He₂³⁺ along a magnetic field of 4.7e7 T

Nuclei of charges 2 and 2 are fixed on the z axis at −0.3 and 0.3, at distances r₁ and r₂ from the electron. In atomic units the nonrelativistic electron has H = ½(p + A)² − 100 − 2/r₁ − 2/r₂, with A = 100(−y, x, 0), so B = 200, and the lowest Landau level is at 0. In the 3D continuum, enclose E, the second level with L_z = −2.

Bounds, including those on constants and percentages, are rounded outwards (lower ones down, upper ones up), as are the least and greatest depths. Gaps and percentages come from the printed numbers.

The Landau level n costs 200n. Let Vₙ(z) be the attraction's element between levels 0 and n. A unit charge at the origin has V₀ = 10·[(3 − 4ζ² + 4ζ⁴)g + 6ζ − 4ζ³]/8, with ζ = 10·|z| and g = √π exp(ζ²) erfc ζ. That peaks at (3/8)√(100π) ≤ 6.65, where (Vₙ/V₀)² = 1/12, 3/128 and 5/512 for n = 1, 2, 3, and falls as 1/|z| − 0.015/|z|³. On n ≥ 1, a computed matrix norm gives 1/r ≤ 0.53n√B, so the attraction uses at most 4·0.53/√200 ≤ 0.15 of those levels' cost. Completing the square on them puts E between the second levels of the 1D wells V₀ (of all the nuclei) and
  W = V₀ + Y/0.85,  Y = Σ Vₙχₙ over all n ≥ 1.
Freezing z gives χₙ = Vₙ/(200n), and Schur's test allows the smoothed χₙ = (200n + ½p_z²)⁻¹Vₙ. The table's Y is summed from unrounded Vₙ.
z | axial attraction | V₀ | V₁ | V₂ | frozen Y | smoothed Y
0 | 13.3 | 11.6 | 0.769 | 0.11 | 0.0030 | 0.0036
0.3 | ∞ | 16.5 | 3.91 | 2.0 | 0.092 | 0.075
0.35 | 43.1 | 15.4 | 3.19 | 1.5 | 0.058 | 0.052
0.4 | 22.9 | 13.5 | 2.13 | 0.78 | 0.024 | 0.025
0.5 | 12.5 | 10.2 | 0.881 | 0.19 | 0.0040 | 0.0047
0.7 | 7.00 | 6.57 | 0.213 | 0.019 | 2.3e-4 | 2.6e-4
1.3 | 3.25 | 3.21 | 0.0205 | 3.6e-4 | 2.1e-6 | 2.2e-6
4.3 | 0.935 | 0.934 | 4.47e-4 | 5.3e-7 | 1.0e-9 | 1.0e-9

The nodes of u″ = −q²u, q² = 2(depth + ε), count the levels below ε. Take ε = −7.92 with the frozen W's greatest depth in each step, and ε = −6.06 with V₀'s least. Start from u(0) = 0, by symmetry, and carry q and u′/u unrounded.
z | greatest | q | final u′/u | least | q | final u′/u
0 to 0.19 | 14.3 | 3.57 | 4.43 | 11.6 | 3.33 | 4.54
0.19 to 0.26 | 16.2 | 4.07 | 2.46 | 14.1 | 4.01 | 2.55
0.26 to 0.34 | 16.7 | 4.19 | 0.826 | 15.6 | 4.37 | 0.792
0.34 to 0.39 | 15.8 | 3.97 | 0.0268 | 13.8 | 3.93 | 0.00755
0.39 to 0.43 | 13.9 | 3.46 | −0.454 | 12.3 | 3.53 | −0.495
0.43 to 0.48 | 12.4 | 2.99 | −0.927 | 10.7 | 3.05 | −0.987
0.48 to 0.54 | 10.8 | 2.40 | −1.35 | 9.17 | 2.49 | −1.45
0.54 to 0.61 | 9.2 | 1.60 | −1.69 | 7.81 | 1.87 | −1.89
0.61 to 0.7 | 7.84 | 0.400i | −1.98 | 6.57 | 1.01 | −2.39
0.7 to 0.9 | 6.59 | 1.63i | −2.37 | 4.85 | 1.56i | −3.57
Beyond 0.9 the depths 4.87 and 0 add a node if u′/u < −2.47 and −3.48. With 0 and 1 nodes in z > 0, −7.92 ≤ E ≤ −6.06.

With fine steps, and χ₁ to χ_N smoothed and used in the trial f(z)(|0⟩ + Σχₙ|n⟩):
N | lower | upper | gap/binding | seconds
0 | −7.126 | −7.098 | 0.39% | 0.5
1 | −7.1233 | −7.1154 | 0.11% | 0.5
3 | −7.1231 | −7.1176 | 0.077% | 0.5
10 | −7.1231 | −7.1178 | 0.074% | 0.5
40 | −7.1231 | −7.1179 | 0.073% | 0.4
Relative gaps use the electron's binding energy at the best upper bound, 7.1179, or about 194 eV. The adiabatic approximation, which keeps V₀ alone, has its level between −7.0988 and −7.0984. So the fine steps account for a gap of at most 0.0057%, and that approximation misses between 0.26% and 0.35% of the binding.

The adiabatic state has ⟨V₀⟩ ≈ 11.0 and √⟨z²⟩ ≈ 0.555 (uncertified), and rms distance from the axis √(6/200) ≈ 0.173.

At spacing R the nuclei repel with 4/R:
R | E from | to | total from | to
0.15 | −5.401 | −5.397 | 21.265 | 21.270
0.3 | −5.909 | −5.904 | 7.424 | 7.430
0.45 | −6.550 | −6.545 | 2.338 | 2.344
0.6 | −7.124 | −7.117 | −0.458 | −0.450
0.9 | −7.788 | −7.782 | −3.344 | −3.337
1.2 | −7.968 | −7.962 | −4.635 | −4.628
2.4 | −7.613 | −7.607 | −5.947 | −5.940
These points don't bracket a minimum. A lone He⁺ with L_z = −2 has its lowest level between −6.779 and −6.775, below every total here.